Supersymmetric fermions on a graph of seven sites and twelve bonds

Spinless fermions may not occupy both ends of a bond, and the bonds are 1–2, 1–3, 1–4, 2–3, 2–4, 2–5, 3–4, 3–6, 4–7, 5–6, 5–7, 6–7. Pᵢ projects on the states with all neighbours of i empty, and H = Σᵢ λᵢ²Pᵢ + Σ λᵢλⱼ(Pᵢc†ᵢcⱼPⱼ + h.c.), the second sum over bonds. Find the lowest eigenvalue E₀, and the particle numbers N at which it occurs, for
  (a) λ = (1, 1, 1, 1, 1, 1, 1)
  (b) λ = (2, 1, 1, 1, 1, 2, 1)
  (c) λ = (1, 3, 3, 3, 1, 1, 1)
  (d) λ = (2, 2, 2, 2, 1, 1, 1)

(a) Q = Σ λᵢcᵢPᵢ has Q² = 0 and QQ† + Q†Q = H. So H ≥ 0, and Q pairs every state of positive energy with one of the other parity. Counting configurations by N gives Witten's index 1 − 7 + 9 = 3, so E₀ = 0. With kets listing the occupied sites, created in ascending order, Q|i⟩ = λᵢ|∅⟩ and
  Q|15⟩ = −|1⟩ + |5⟩; Q|16⟩ = −|1⟩ + |6⟩; Q|17⟩ = −|1⟩ + |7⟩; Q|26⟩ = −|2⟩ + |6⟩; Q|27⟩ = −|2⟩ + |7⟩; Q|35⟩ = −|3⟩ + |5⟩; Q|37⟩ = −|3⟩ + |7⟩; Q|45⟩ = −|4⟩ + |5⟩; Q|46⟩ = −|4⟩ + |6⟩
On N = 1 to 2, Q has the ranks 1, 6, whatever the λ, as rescaling each ket by the product of its λᵢ shows. A sector has as many zero-energy states as configurations, minus the ranks of Q into it and out of it. At N = 2 the number of zero-energy states is 9 − 6 = 3, such as |16⟩ − |17⟩ − |26⟩ + |27⟩. On that state Q gives the coefficients −1 + 1 on |1⟩, 1 − 1 on |2⟩, 1 − 1 on |6⟩, −1 + 1 on |7⟩, and Q† finds no free site. All these sums vanish. So E₀ = 0, and it occurs only at N = 2.

(b) Now
  Q|15⟩ = −|1⟩ + 2|5⟩; Q|16⟩ = −2|1⟩ + 2|6⟩; Q|17⟩ = −|1⟩ + 2|7⟩; Q|26⟩ = −2|2⟩ + |6⟩; Q|27⟩ = −|2⟩ + |7⟩; Q|35⟩ = −|3⟩ + |5⟩; Q|37⟩ = −|3⟩ + |7⟩; Q|45⟩ = −|4⟩ + |5⟩; Q|46⟩ = −2|4⟩ + |6⟩
On N = 1 to 2, Q has the ranks 1, 6. At N = 2 the number of zero-energy states is 9 − 6 = 3, such as |15⟩ − |17⟩ − 2|35⟩ + 2|37⟩. On that state Q gives the coefficients −1 + 1 on |1⟩, 2 − 2 on |3⟩, 2 − 2 on |5⟩, −2 + 2 on |7⟩, and Q† finds no free site. All these sums vanish. So E₀ = 0, and it occurs only at N = 2.

(c) Now
  Q|15⟩ = −|1⟩ + |5⟩; Q|16⟩ = −|1⟩ + |6⟩; Q|17⟩ = −|1⟩ + |7⟩; Q|26⟩ = −|2⟩ + 3|6⟩; Q|27⟩ = −|2⟩ + 3|7⟩; Q|35⟩ = −|3⟩ + 3|5⟩; Q|37⟩ = −|3⟩ + 3|7⟩; Q|45⟩ = −|4⟩ + 3|5⟩; Q|46⟩ = −|4⟩ + 3|6⟩
On N = 1 to 2, Q has the ranks 1, 6. At N = 2 the number of zero-energy states is 9 − 6 = 3, such as 3|16⟩ − 3|17⟩ − |26⟩ + |27⟩. On that state Q gives the coefficients −3 + 3 on |1⟩, 1 − 1 on |2⟩, 3 − 3 on |6⟩, −3 + 3 on |7⟩, and Q† finds no free site. All these sums vanish. So E₀ = 0, and it occurs only at N = 2.

(d) Now
  Q|15⟩ = −|1⟩ + 2|5⟩; Q|16⟩ = −|1⟩ + 2|6⟩; Q|17⟩ = −|1⟩ + 2|7⟩; Q|26⟩ = −|2⟩ + 2|6⟩; Q|27⟩ = −|2⟩ + 2|7⟩; Q|35⟩ = −|3⟩ + 2|5⟩; Q|37⟩ = −|3⟩ + 2|7⟩; Q|45⟩ = −|4⟩ + 2|5⟩; Q|46⟩ = −|4⟩ + 2|6⟩
On N = 1 to 2, Q has the ranks 1, 6. At N = 2 the number of zero-energy states is 9 − 6 = 3, such as |16⟩ − |17⟩ − |26⟩ + |27⟩. On that state Q gives the coefficients −1 + 1 on |1⟩, 1 − 1 on |2⟩, 2 − 2 on |6⟩, −2 + 2 on |7⟩, and Q† finds no free site. All these sums vanish. So E₀ = 0, and it occurs only at N = 2.